21 free fermions in a polyomino of 16 squares

· A B · · ·
C D E F G ·
H I J K L M
N O P · · ·

A to P are unit squares. Spinless fermions fill the lowest 21 levels λₙ of the continuum −∇² in their union, which has hard walls. Bound each level and the total energy. Which particle numbers close a shell?

Bounds, including those on the gaps between levels, are rounded outwards (lower ones down, upper ones up). Gaps and percentages come from the printed bounds.

With area 16, the Li–Yau bound on the sum is 2π×21²/16 ≥ 173.1. Cutting the region into rectangles, and freeing each side that isn't entirely wall, lowers every level. A rectangle's levels are π² times the sum of (half-waves/length)² along x and y:

piece | size | hard on | levels/π²
AB | 2×1 | left, right, top | (1/2)² + (1/2)² = 1/2; 1 + (1/2)² = 5/4; too high: (1/2)² + (3/2)² = 5/2
CDEHIJNOP | 3×3 | left, bottom | (1/6)² + (1/6)² = 1/18; (1/6)² + (1/2)² = 5/18; (1/2)² + (1/6)² = 5/18; (1/2)² + (1/2)² = 1/2; (1/6)² + (5/6)² = 13/18; (5/6)² + (1/6)² = 13/18; (1/2)² + (5/6)² = 17/18; (5/6)² + (1/2)² = 17/18; (1/6)² + (7/6)² = 25/18; (5/6)² + (5/6)² = 25/18; (7/6)² + (1/6)² = 25/18; (1/2)² + (7/6)² = 29/18; (7/6)² + (1/2)² = 29/18; too high: (5/6)² + (7/6)² = 37/18
FGKL | 2×2 | bottom, top | 0 + (1/2)² = 1/4; (1/2)² + (1/2)² = 1/2; 0 + 1 = 1; (1/2)² + 1 = 5/4; 1 + (1/2)² = 5/4; too high: 1 + 1 = 2
M | 1×1 | right, bottom, top | (1/2)² + 1 = 5/4; too high: (3/2)² + 1 = 13/4

Hard partitions raise every level:

piece | size | levels/π²
AB | 2×1 | (1/2)² + 1 = 5/4; 1 + 1 = 2; too high: (3/2)² + 1 = 13/4
CDEHIJNOP | 3×3 | (1/3)² + (1/3)² = 2/9; (1/3)² + (2/3)² = 5/9; (2/3)² + (1/3)² = 5/9; (2/3)² + (2/3)² = 8/9; (1/3)² + 1 = 10/9; 1 + (1/3)² = 10/9; (2/3)² + 1 = 13/9; 1 + (2/3)² = 13/9; (1/3)² + (4/3)² = 17/9; (4/3)² + (1/3)² = 17/9; 1 + 1 = 2; (2/3)² + (4/3)² = 20/9; (4/3)² + (2/3)² = 20/9; too high: 1 + (4/3)² = 25/9
FGKL | 2×2 | (1/2)² + (1/2)² = 1/2; (1/2)² + 1 = 5/4; 1 + (1/2)² = 5/4; 1 + 1 = 2; (1/2)² + (3/2)² = 5/2; (3/2)² + (1/2)² = 5/2; too high: 1 + (3/2)² = 13/4
M | 1×1 | 1 + 1 = 2; too high: 1 + 2² = 5

Crouzeix–Raviart levels μₙ on triangles of diameter at most h give 1/λₙ ≤ 1/μₙ + (0.1893h)² (Liu). This proves λ₂₃ ≥ 23.4, which lets the Lehmann–Goerisch method turn 22 piecewise polynomial Ritz functions into lower bounds. Level by level, there are four lower bounds and two upper ones:

n | ≥ cut | ≥ enclosing 6×4 box | ≥ Liu | ≥ Lehmann | ≤ Ritz | ≤ partitioned
1 | 0.54 | 0.89 | 1.60 | 1.6125 | 1.6126 | 2.20
2 | 2.46 | 1.71 | 3.29 | 3.3138 | 3.3139 | 4.94
3 | 2.74 | 2.74 | 4.07 | 4.1061 | 4.1062 | 5.49
4 | 2.74 | 3.08 | 5.06 | 5.1019 | 5.1020 | 5.49
5 | 4.93 | 3.56 | 6.62 | 6.6707 | 6.6708 | 8.78
6 | 4.93 | 4.93 | 7.16 | 7.2271 | 7.2272 | 10.97
7 | 4.93 | 5.00 | 8.82 | 8.9320 | 8.9321 | 10.97
8 | 7.12 | 5.82 | 10.07 | 10.1806 | 10.1807 | 12.34
9 | 7.12 | 6.64 | 10.49 | 10.6269 | 10.6271 | 12.34
10 | 9.32 | 6.85 | 10.91 | 11.0264 | 11.0265 | 12.34
11 | 9.32 | 7.47 | 11.89 | 12.0233 | 12.0234 | 14.26
12 | 9.86 | 8.01 | 13.18 | 13.3733 | 13.3734 | 14.26
13 | 12.33 | 9.32 | 13.91 | 14.0920 | 14.0921 | 18.65
14 | 12.33 | 9.93 | 15.00 | 15.2339 | 15.2341 | 18.65
15 | 12.33 | 10.14 | 15.68 | 15.9361 | 15.9364 | 19.74
16 | 12.33 | 10.48 | 16.58 | 16.8598 | 16.8603 | 19.74
17 | 13.70 | 10.96 | 16.82 | 17.0625 | 17.0631 | 19.74
18 | 13.70 | 12.33 | 19.35 | 19.7391 | 19.7393 | 19.74
19 | 13.70 | 12.33 | 19.53 | 19.8874 | 19.8889 | 21.94
20 | 15.90 | 12.40 | 20.22 | 20.6003 | 20.6026 | 21.94
21 | 15.90 | 14.05 | 20.88 | 21.3052 | 21.3077 | 24.68

Below, bracketing sums the cut and partitioned columns, and the finer Liu row and the last row sum theirs. The other rows are separate runs. Rows with a polynomial degree use Lehmann–Goerisch and Ritz, on meshes that are plain or graded towards the re-entrant corners. Liu's totals are compared with the last upper bound.

method | size | total ≥ | total ≤ | gap/upper | time
bracketing | 4 and 4 pieces | 188 | 300 | 37% | –
Liu, h = 0.50 | 364 edges | 208.2 | – | 18% | 60 ms
Liu, h = 0.13 | 6064 edges | 251.1 | – | 1.5% | 0.7 s
degree 2 | 109 functions | no bound, as Ritz value 22 is 26.81 | 276.1 | – | 7 ms
degree 3 | 259 functions | 242 | 257 | 5.8% | 30 ms
degree 3, graded | 667 functions | 248.9 | 255.7 | 2.7% | 70 ms
degree 5, graded | 3071 functions | 254.9109 | 254.9204 | 0.0037% | 0.3 s

With λ₂₂ ≥ 22.7848, the lower bounds' mean spacing is 1.01. The widest proved gaps follow 17 particles (at least 2.67, or 2.6 spacings), six particles (at least 1.70, or 1.7 spacings) and one particle (at least 1.70, or 1.7 spacings). Even the narrowest, after 18 particles, is at least 0.14, so all 21 levels are simple.